A Delsarte–Yudin test of the roots of A₅ as a ground state of 1/r³ on S⁴

N = 30 classical particles lie on the unit sphere in ℝ⁵, and r is the chord between two. The energy E sums 1/r³ over all 435 pairs, and E₀ is its minimum. The candidate is the roots of A₅, normalized.

Bounds are rounded outwards (lower ones down, upper ones up). Unlike other decimals, differences from a bound (also as percentages) use its printed value.

The Coxeter number is 6, so there are 5 × 6 roots. Each has its negative, 2 × 6 − 4 = 8 roots at 60°, as many at 120°, and the rest at 90°.

With t = x·y = 1 − r²/2, a pair has f(t) = 1/(2 − 2t)^(3/2). The zonal polynomials of S⁴ are P₁ = t, P₂ = (5t² − 1)/4, P₃ = (7t³ − 3t)/4, P₄ = (21t⁴ − 14t² + 1)/8, P₅ = (33t⁵ − 30t³ + 5t)/8, … Decimals are calculated from unrounded values, and then rounded.
t | partners n | f | P₂ | P₃ | P₄ | P₅
−1 | 1 | 0.125 | 1 | −1 | 1 | −1
−1/2 | 8 | 0.19245 | 1/16 | 5/32 | −19/128 | 7/256
0 | 12 | 0.35355 | −1/4 | 0 | 1/8 | 0
1/2 | 8 | 1 | 1/16 | −5/32 | −19/128 | −7/256
So E/N = ½ Σ n f = 6.9536. The candidate's structure factors S_k = 1 + Σ n P_k are S₁ = 0, S₂ = 0, S₃ = 0, S₄ = 9/8, S₅ = 0, so it's a 3-design. Any configuration's S_k are sums of squares, and for h = Σ c_k P_k,
2E/N = 30c₀ − h(1) + Σ n (f − h) + Σ_(k≥1) c_k S_k.
A bound needs h ≤ f and c₁, c₂, … ≥ 0.

Interpolating f at its own −1, −1/2, −1/2, 0, 0, 1/2, 1/2 gives Newton coefficients 0.125, 0.1349, 0.1151, 0.14441, 0.16905, 0.41757, 0.97088, and h = 0.62632 + 1.251 P₁ + 1.4967 P₂ + 1.3394 P₃ + 0.90177 P₄ + 0.45427 P₅ + 0.14484 P₆. It proves E₀/N ≥ 6.287, and misses the candidate by (c₄S₄ + c₆S₆)/2 ≈ 0.67.

In an ideal 4-design, the 29 partners would have Σt = −1, Σt² = 5, Σt³ = −1, Σt⁴ = 11/7. Radau quadrature puts them at −1 and the roots of 7t² − 1, that is at −1, −0.378, 0.378, with weights 1, 14, 14. Let h touch f nearby. The divided differences of f at −1, −1/3, −1/3, 1/3, 1/3 are
order 0: 0.125, 0.22964, 0.22964, 0.64952, 0.64952
order 1: 0.15696, 0.25834, 0.62982, 1.4614
order 2: 0.15208, 0.55721, 1.2474
order 3: 0.30385, 1.0353
order 4: 0.54857
Newton's products expand as
t + 1 = 1 + P₁
(t + 1)(t + 1/3) = 8/15 + (4/3) P₁ + (4/5) P₂
(t + 1)(t + 1/3)² = 4/9 + (76/63) P₁ + (4/3) P₂ + (4/7) P₃
(t + 1)(t + 1/3)²(t − 1/3) = 88/945 + (80/189) P₁ + (32/45) P₂ + (16/21) P₃ + (8/21) P₄
So h = 0.5492 + 0.95848 P₁ + 0.91689 P₂ + 0.59159 P₃ + 0.20898 P₄. The slack f − h = (t + 1)(t + 1/3)²(t − 1/3)² f⁽⁵⁾(ξ)/120 is nonnegative, like every derivative of f. Hence E₀/N ≥ (30c₀ − h(1))/2 ≈ (30 × 0.5492 − 3.2251)/2, and
6.625 ≤ E₀/N ≤ 6.954.

These bounds differ by 0.329, which is 4.7% of the upper bound. Of the slack, 4.6% comes from t = −1/2, 13.6% from t = 0, 46.0% from t = 1/2 and 35.8% from S₄. The candidate is not a ground state: numerical descent reaches a verified E/N ≤ 6.677, which is below the candidate's E/N by 0.277, or 84% of the gap. So 6.625 ≤ E₀/N ≤ 6.677.

Lower degrees give 4.8 (degree 1, contacts at −0.034), 5.7 (degree 2, contacts at −1, 0.143) and 6.49 (degree 3, contacts at −0.5, 0.333).